Building the Kantorovich potential of three electrons on 8 sites of a body-centred cubic lattice

A finite lattice model has three electrons, at most one per site. With coordinates in units of 1/√3, the sites are A (0,0,0), B (1,1,1), C (0,0,2), D (0,2,2), E (2,2,2), F (1,1,3), G (1,3,3), H (0,0,4). The screened pair energy 120 exp(−r/5)/r is rounded to w = 98, 82, 53, 43, 40, 33, 29 at squared distances r² = 1, 4/3, 8/3, 11/3, 4, 16/3, 19/3. The mean occupations are ρ = A 0.2, B 0.4, C 0.4, D 0.6, E 0.4, F 0.6, G 0.2, H 0.2. A plan is a mixture of configurations (lists of occupied sites) with these means, and V is the least mean repulsion of any plan. No quantum state with these occupations has less.

The pair energies are
   B  C  D  E  F  G  H
A 98 82 53 40 43 29 33
B    98 98 98 82 53 43
C       82 53 98 43 82
D          82 98 98 53
E             98 98 40
F                82 98
G                   43

Given any potential u on the sites, call a configuration's repulsion minus its sum of u its net energy. If c is the lowest of the 56 net energies, averaging gives V ≥ c + Σ u_i ρ_i. Start from the Fermi–Amaldi potential, 2/3 of Σ_{j≠i} w_ij ρ_j, rounded: u = A 105, B 150, C 140, D 136, E 136, F 143, G 133, H 115. The lowest is BGH, with c = 139 − 150 − 133 − 115 = −259, so V ≥ −259 + 408.4 = 149.4.

If every lowest configuration has at most k electrons in a set S, but ρ(S) > k, raising u on S by δ gains δ(ρ(S) − k), until a fuller configuration ties. Each step scans many sets for an S with a large gain. It lists the configurations that are lowest, then one that ties with them soonest and its present net energy.
1. S = CDF has ρ = 1.6 but gets none from BGH. BCG has 1 there, at 194 − 150 − 140 − 133 = −229, so δ = 30. Now u = (105, 150, 170, 166, 136, 173, 133, 115), c = −259, V ≥ 197.4.
2. S = BEF has ρ = 1.4 but gets 1 from BCG, BGH. BFG has 2 there, at 217 − 150 − 173 − 133 = −239, so δ = 20. Now u = (105, 170, 170, 166, 156, 193, 133, 115), c = −279, V ≥ 205.4.
3. S = BCDFH has ρ = 2.2 but gets 2 from BCG, BFG, BGH. BDH has 3 there, at 194 − 170 − 166 − 115 = −257, so δ = 22. Now u = (105, 192, 192, 188, 156, 215, 133, 137), c = −323, V ≥ 209.8.
4. S = ADEF has ρ = 1.8 but gets at most 1 from BCG, BDH, BFG, BGH. CDE has 2 there, at 217 − 192 − 188 − 156 = −319, so δ = 4. Now u = (109, 192, 192, 192, 160, 219, 133, 137), c = −327, V ≥ 213.
5. S = CFH has ρ = 1.2 but gets 1 from BDH, BFG, CDE. BCF has 2 there, at 278 − 192 − 192 − 219 = −325, so δ = 2. Now u = (109, 192, 194, 192, 160, 221, 133, 139), c = −329, V ≥ 213.4.
6. S = A has ρ = 0.2 but gets none from BCF, BDH, BFG, BFH, CDE, CDF. ADF has 1 there, at 194 − 109 − 192 − 221 = −328, so δ = 1. Now u = (110, 192, 194, 192, 160, 221, 133, 139), c = −329, V ≥ 213.6.

The lowest configurations can now be mixed into ρ, and such a plan attains the bound:
probability | configuration | repulsion | sum of u
0.4 | CDE | 82 + 53 + 82 = 217 | 546
0.2 | ADF | 53 + 43 + 98 = 194 | 523
0.2 | BFG | 82 + 53 + 82 = 217 | 546
0.2 | BFH | 82 + 43 + 98 = 223 | 552
Hence V = 0.4·217 + 0.2·194 + 0.2·217 + 0.2·223 = 213.6, which is 92.88 below the mean field, Σ_{i<j} w_ij ρ_i ρ_j = 306.48. Relative to that 92.88, the gap was 69% initially, 17% after step 1, 4.1% after step 3 and 0.22% after step 5.

An error in the potential leaves the bound valid, at this price:
change | a lowest configuration | change in c | change in Σ u_i ρ_i | loss
u_D + 5 | ADF | −5 | 3 | 2
u_D − 5 | BCF | 0 | −3 | 3
u_B + 5 | BCF | −5 | 2 | 3
u_B − 5 | ADF | 0 | −2 | 2
u_E + 5 | CDE | −5 | 2 | 3
u_E − 5 | ADF | 0 | −2 | 2
u_G + 5 | BFG | −5 | 1 | 4
u_G − 5 | ADF | 0 | −1 | 1